Zero-point energy of Al₂O with the exact kinetic energy

In Al₂O, let ρ₁ and ρ₂ be the vectors from the central O to the two Al atoms, in units of 1.711 Å, and θ the angle between them. Put uᵢ = 1/|ρᵢ|, zᵢ = 1 − uᵢ and d = cos θ + 1. With the commonest isotopes and the centre of mass removed, in cm⁻¹,

H = −0.2134(∇₁² + ∇₂²) − (0.6∇₁ + 0.6∇₂)² + V₁ + V₂ + 0.2134(u₁² + u₂²)(8290d − 810d²) + W,
Vᵢ = 279000zᵢ² − 348000zᵢ³ + 10000000zᵢ⁶,
W = 37000z₁z₂.

The potential was fitted to B3LYP/def2-TZVPP gradients near equilibrium, except for the sixth powers, which were added to keep each Vᵢ above most of its quadratic term. The rounded numbers define H. Bound the lowest of its levels E₀ ≤ E₁ ≤ … with zero angular momentum and no exchange symmetry imposed. All claims are about this model, not about experiment.

Bounds, including any figure marked "at least", are rounded outwards (lower ones down, upper ones up), and the coefficients of inequalities in the safe direction. Gaps and percentages come from the printed bounds.

Three steps lead to a solvable operator below H. The term with the sum of gradients is the central O atom's kinetic energy, which is nonnegative and is dropped. By Sturm's theorem Vᵢ ≥ 225000zᵢ². And completing squares, 37000z₁z₂ ≥ −18500(z₁² + z₂²).

At zero angular momentum ψ depends only on the lengths ρᵢ and on c = cos θ, and on ρ₁ρ₂ψ each −∇ᵢ² acts as −∂²/∂ρᵢ² + uᵢ²L², with L² = −∂_c(1 − c²)∂_c. What is left therefore separates, since both bonds see the same angular operator L² + 8290d − 810d². Its lowest levels λ are at least 128.16, 384.1, 638.43 and 891.17, as found in Legendre polynomials with the potential among high degrees replaced by its minimum.

Each bond is then a Kratzer problem k(−∂²/∂ρ² + λu²) + Dz², with levels D(1 − g/n²) for g = D/k and n = v + ½ + √(g + λ + ¼), v = 0, 1, …. For O–Al, k = 0.2134 and D = 225000 − 18500 = 206500, so g ≈ 967666 and the lowest has n − √g ≈ 0.565267 and an energy of at least 237.11. Adding the two bonds' energies at the same λ, for quanta (v₁, v₂, angular), gives E₀ ≥ 474.22 from (0, 0, 0), E₁ ≥ 583.24 from (0, 0, 1), E₂ ≥ 691.5 from (0, 0, 2) and E₃ ≥ 799.04 from (0, 0, 3) (200 ms).

That bound on E₀ is 383 under the best upper bound below, or 45% of E₀. In the best trial state below (uncertified), the central atom's kinetic energy accounts for 234 of it, the lowered stretching curves for 72 and the cross terms for 16; the other 61 is gained by relaxing the state.

Temple's inequality needs a bound on E₁ above E₀ ≈ 857.7, and 583.24 is below it. Call the separable operator H₀. The levels of H₀ + t(H − H₀) rise with t, so a lower bound at one t holds at all larger t, and for H. If at some t a level's Ritz value is under the known bound on the next, Lehmann's method bounds that level and all lower ones from below. Starting from the separable state (0, 1, 2), with 520 functions (26 s):

t | known | Ritz value of the level beneath, at this t | new bounds
0.06 | E₁₀ ≥ 1109.66 | 1091.1 | E₉ ≥ 1091.1, E₈ ≥ 1085.1
0.1 | E₈ ≥ 1085.1 | 1077.1 | E₇ ≥ 1077
0.14 | E₇ ≥ 1077 | 1060.6 | E₆ ≥ 1060.5, E₅ ≥ 1057.4
0.28 | E₅ ≥ 1057.4 | 1047.9 | E₄ ≥ 1047.9, E₃ ≥ 1045.2
0.5 | E₃ ≥ 1045.2 | 1036.2 | E₂ ≥ 1036.2
0.86 | E₂ ≥ 1036.2 | 1023.6 | E₁ ≥ 1023.5

Now take ρ₁^699.1 exp(−698ρ₁) ρ₂^699.1 exp(−698ρ₂) (1 − cos θ)^62 times a polynomial in ρ₁, ρ₂ and cos θ. All integrals are rational multiples of its norm (3.2 s). The Ritz energy ε is an upper bound, and with E₁ ≥ 1023.5 and the variance σ², Temple's lower bound is ε − σ²/(1023.5 − ε), provided that the denominator is positive.

degree | functions | ε | σ² | Temple's bound | gap/E₀
0 | 1 | 912 | 75470 | 235 | 79%
2 | 10 | 863 | 10290 | 798 | 7.6%
4 | 35 | 858.1 | 1198 | 850.8 | 0.85%
6 | 84 | 857.73 | 131.8 | 856.92 | 0.094%
8 | 165 | 857.694 | 14.51 | 857.605 | 0.010%
10 | 286 | 857.6905 | 1.592 | 857.6808 | 0.0011%

So 857.6808 ≤ E₀ ≤ 857.6905 for Al₂O. The harmonic frequencies of this H are 986.21, 503.93, 114.94 and 114.94, and half their sum, 860.01, is too high by at least 2.3. The best state has ⟨zᵢ⟩ = 0.00265 and ⟨d⟩ = 0.016, uncertified.

Gaps and ratios use the printed bounds unless stated. Intermediate decimals and uncertified values are each rounded from full precision, but the half sum and the gain from relaxing use the printed ones. The final lower bound is the row of degree 10.